Bound states of a network with five attractive vertices and three leads

The wires are BH, CE, GI of length 1; AB, EF, EG, GH of length 2; BC, CD of length 3. Half-infinite leads start at A, C and H. A continuous ψ has the energy ∫ψ′² + Σαψ(vertex)², with α = −3 at C, D and G; α = −2 at B and F; α = 0 at H; α = 2 at A, E and I. Count the levels λ = −κ² below the continuum, and bound them.

Bounds on λ and κ are rounded outwards (lower ones down, upper ones up), and for the supersolution κ coth κℓ is rounded down and κ/sinh κℓ up. Percentages and factors come from the printed bounds, and are rounded up.

For given vertex values, named after the vertices, the least energy is approached with ψ linear on the wires and nearly constant on the leads:

5A²/2 − B²/6 − 4C²/3 − 8D²/3 + 4E² − 3F²/2 − G² + 3H²/2 + 3I² − AB − 2BC/3 − 2BH − 2CD/3 − 2CE − EF − EG − GH − 2GI
= (5/2)(A − B/5)² − (8/3)(D + C/8)² − (3/2)(F + E/3)² + 3(I − G/3)² − (4/15)(B + 5C/4 + 15H/4)² − (7/8)(C + 8E/7 − 10H/7)² + (223/42)(E − 21G/223 − 60H/223)² − (1847/1338)(G + 849H/1847)² + (51295/7388)H².

With five negative squares, there are exactly five negative levels.

Cutting every wire at its midpoint lowers all levels, and forcing ψ = 0 at a vertex's neighbours raises the lowest. Either way, each attractive vertex is left at the centre of a star, whose κ solves one equation.

vertex | cut star | pinned star
B | κ[tanh(κ/2) + tanh(κ) + tanh(3κ/2)] = 2, κ ≤ 0.96 | κ[coth(κ) + coth(2κ) + coth(3κ)] = 2, κ ≥ 0.293
C | κ[1 + tanh(κ/2) + 2 tanh(3κ/2)] = 3, κ ≤ 0.936 | κ[1 + coth(κ) + 2 coth(3κ)] = 3, κ ≥ 0.604
D | κ[tanh(3κ/2)] = 3, κ ≤ 3.001 | κ[coth(3κ)] = 3, κ ≥ 2.99
F | κ[tanh(κ)] = 2, κ ≤ 2.066 | κ[coth(2κ)] = 2, κ ≥ 1.99
G | κ[tanh(κ/2) + 2 tanh(κ)] = 3, κ ≤ 1.305 | κ[coth(κ) + 2 coth(2κ)] = 3, κ ≥ 0.828

So −9.01 ≤ λ₁ ≤ −8.94.

For given vertex values, the least energy plus κ²∫ψ² is a quadratic form. Its matrix Q has the diagonal α + κ×(leads) + Σκ coth κℓ and the off-diagonals −κ/sinh κℓ. At κ = 3.01, (κ coth κℓ, κ/sinh κℓ) is (3.024, 0.298) for ℓ = 1; (3.010, 0.015) for ℓ = 2; (3.010, 0.001) for ℓ = 3. Rounded down and applied to (1, 1, 1, 20, 1, 1, 1, 1, 1), Q gives

A: 8.020×1 − 0.015×1 = 8.005
B: 7.044×1 − 0.015×1 − 0.001×1 − 0.298×1 = 6.73
C: 9.054×1 − 0.001×(1 + 20) − 0.298×1 = 8.735
D: 0.010×20 − 0.001×1 = 0.199
E: 11.044×1 − 0.298×1 − 0.015×(1 + 1) = 10.716
F: 1.010×1 − 0.015×1 = 0.995
G: 6.044×1 − 0.015×(1 + 1) − 0.298×1 = 5.716
H: 9.044×1 − 0.298×1 − 0.015×1 = 8.731
I: 5.024×1 − 0.298×1 = 4.726

Such a positive vector with no negative row (a supersolution) makes Q positive semidefinite, so λ₁ ≥ −9.0601. In general Q has one negative pivot for each level below −κ². Take the pivots from A to I.

At κ = 3.001 they are 8.00, 7.02, 9.02, 0.0010, 11.0, 1.00, 6.02, 9.01, 5.00, and at 2.999 the negative one is D's −0.0010, so −9.007 ≤ λ₁ ≤ −8.994.
At κ = 2 they are 6.00, 4.08, 5.07, −1.00, 8.02, 0.00067, 3.08, 6.00, 3.98, and at 1.999 the negative ones are D's −1.0 and F's −0.00033, so −4.0000 ≤ λ₂ ≤ −3.9960.
At κ = 0.953 they are 3.95, 1.22, 1.15, −2.05, 4.63, −1.02, 0.260, 2.29, 0.0080, and at 0.952 the negative ones are D's −2.1, F's −1.0 and I's −0.031, so −0.9083 ≤ λ₃ ≤ −0.9063.
At κ = 0.684 they are 3.46, 0.597, 0.196, −2.46, 0.618, −1.45, −0.481, 0.825, 0.474, and at 0.683 the negative ones are D's −2.5, F's −1.5, G's −0.50 and I's −0.55, so −0.4679 ≤ λ₄ ≤ −0.4664.
At κ = 0.518 they are 3.19, 0.266, −0.459, −2.32, 6.52, −1.36, −0.604, 0.054, 0.238, and at 0.517 the negative ones are C's −0.46, D's −2.3, F's −1.4, G's −0.61 and I's −1.8, so −0.2684 ≤ λ₅ ≤ −0.2672.

Against those upper bounds, κ² of the deepest cut stars overstates the binding energies by at most 0.14%, 6.9%, 88%, 98% and a factor of 3.3, and the supersolution, with κ set just above the numerical ground state's, overstates the first by at most 0.74%.